The one-dimensional soft-Coulomb model of H₄

Four electrons on a continuous line repel by w(r) = 1/√(r² + 1), in atomic units. Fixed nuclei of charges 1, 1, 1 and 1 at x = −2.75, −1.25, 0.75 and 2.75 attract each with v(x) = −1/√((x + 2.75)² + 1) − 1/√((x + 1.25)² + 1) − 1/√((x − 0.75)² + 1) − 1/√((x − 2.75)² + 1). E is the lowest singlet, and E′ the lowest triplet. Nuclear repulsion is not included.

Bounds, including those on v, orbital energies and Onsager's cost, are rounded outwards (lower ones down, upper ones up). Gaps and the percentage recovered come from the printed numbers.

Cutting the line at ±15 with Neumann conditions can only lower E, and v ≥ −0.274 outside. With one, two, three or four electrons out there, their repulsion dropped and the rest bounded as below, the energy is at least −4.506 − 0.274 = −4.780, −3.557 − 2 × 0.274 = −4.105, −2.050 − 3 × 0.274 = −2.872 or −4 × 0.274 = −1.096. So a lower bound for |x| < 15 holds on the whole line, up to −4.780.

At the nuclei, v(−2.75) = −1 − 1/√3.25 − 1/√13.25 − 1/√31.25 = −2.008, v(−1.25) = −1/√3.25 − 1 − 1/√5 − 1/√17 = −2.244, v(0.75) = −1/√13.25 − 1/√5 − 1 − 1/√5 = −2.169 and v(2.75) = −1/√31.25 − 1/√17 − 1/√5 − 1 = −1.869. Inside the cuts, orbitals 1 to 6 have energies of at least −2.050, −1.762, −1.418, −1.085, −0.783, −0.601. Dropping w gives E ≥ −2 × 2.050 − 2 × 1.762 = −7.624.

Onsager: w is positive definite, so the four electrons with countercharges 0.9, 0.8, 0.9 and 0.9 at −2.75, −1.25, 0.75 and 2.75 have energy ≥ 0, self-terms included. In place of their repulsion, v becomes −0.1/√((x + 2.75)² + 1) − 0.2/√((x + 1.25)² + 1) − 0.1/√((x − 0.75)² + 1) − 0.1/√((x − 2.75)² + 1), at a cost of ½(4 + 0.9² + 0.8² + 0.9² + 0.9²)w(0) + 0.72w(1.5) + 1.53w(2) + 0.81w(3.5) + 0.72w(4) + 0.81w(5.5) ≤ 5.161. The new levels inside the cuts give E ≥ −2 × 0.231 − 2 × 0.113 − 5.161 = −5.849, recovering 68% of w's effect (about 2.61).

A preliminary trial state gives E ≤ −5. Bazley's inequality w ≥ P[P(w + c)⁻¹P]⁻¹P − c holds for any projection P and shift c > 0. If P keeps the orbital products with energy under the cutoff −5 + 6c, all others stay at or above −5, and a finite matrix gives the bound. Projected singly, the pairs in the orbitals (1,1,2,2), even or odd under exchange, would trade means for harmonic means:
pair | number | ⟨w⟩ | 1/⟨1/(w + 0.02)⟩ − 0.02
(1,1) even | 1 | 0.634 | 0.533
(1,2) odd | 3 | 0.510 − 0.141 ≈ 0.369 | 0.323
(1,2) even | 1 | 0.510 + 0.141 ≈ 0.651 | 0.547
(2,2) even | 1 | 0.514 | 0.370
First order is about −7.624 + 0.634 + 3 × 0.369 + 0.651 + 0.514 ≈ −4.718. The cutoff −4.88 keeps 181 singlets and gives −5.026. The best trial state's main configurations in the first eight orbitals have these uncertified weights.
orbitals | energy | in that matrix's lowest state | in the best trial state
(1,1,2,2) | −2 × 2.050 − 2 × 1.762 = −7.624 | 0.6336 | 0.6260
(1,1,2,4) | −2 × 2.050 − 1.762 − 1.085 = −6.947 | 0.1496 | 0.1526
(1,2,2,3) | −2.050 − 2 × 1.762 − 1.418 = −6.992 | 0.1270 | 0.1258
(1,1,2,3) | −2 × 2.050 − 1.762 − 1.418 = −7.280 | 0.0292 | 0.0291
(1,1,3,3) | −2 × 2.050 − 2 × 1.418 = −6.936 | 0.0182 | 0.0191
(1,2,2,5) | −2.050 − 2 × 1.762 − 0.783 = −6.357 | 0.0071 | 0.0075
(1,1,2,6) | −2 × 2.050 − 1.762 − 0.601 = −6.463 | 0.0070 | 0.0074
all others | – | 0.0283 | 0.0325

Rayleigh–Ritz with walls at ±15 gives upper bounds, and gaps are relative to w's effect, 2.61.
c | cutoff | Neumann states | lower | upper | gap | time
0.02 | −4.88 | 181 | −5.026 | −5.011 | 0.57% | 0.15 s
0.15 | −4.1 | 533 | −5.0185 | −5.0128 | 0.22% | 0.38 s
0.3 | −3.2 | 1431 | −5.0159 | −5.0134 | 0.096% | 2.0 s
At the fixed cutoff −4.1, c = 0.0075 gives −5.0204, c = 0.075 gives −5.0193, c = 0.15 gives −5.0185 and c = 0.165 gives only the omitted states' −4.1 − 6 × 0.165 = −5.09. Altogether −5.0159 ≤ E ≤ −5.0134.

The same method encloses the other state.
state | bound without w (inside the cuts) | main orbitals and weight | lower | upper | minus E
lowest triplet | −7.280 | (1,1,2,3), 65% | −4.8501 | −4.8458 | [0.1633, 0.1701]

Moving the four nuclei gives:
spacings | nuclear repulsion | that plus E | E′ − E
0.5, 1, 1 | 3.6819 | [−2.4087, −2.4014] | [0.1653, 0.2337]
1, 1.5, 1.5 | 2.7467 | [−2.7760, −2.7705] | [0.2128, 0.2260]
1.5, 2, 2 | 2.14527 | [−2.8707, −2.8681] | [0.1633, 0.1701]
2, 2.5, 2.5 | 1.7445 | [−2.8562, −2.8503] | [0.1045, 0.1168]
3, 3.5, 3.5 | 1.2587 | [−2.7518, −2.7481] | [0.0332, 0.0417]
So along this path the total has a local minimum between (1, 1.5, 1.5) and (2, 2.5, 2.5).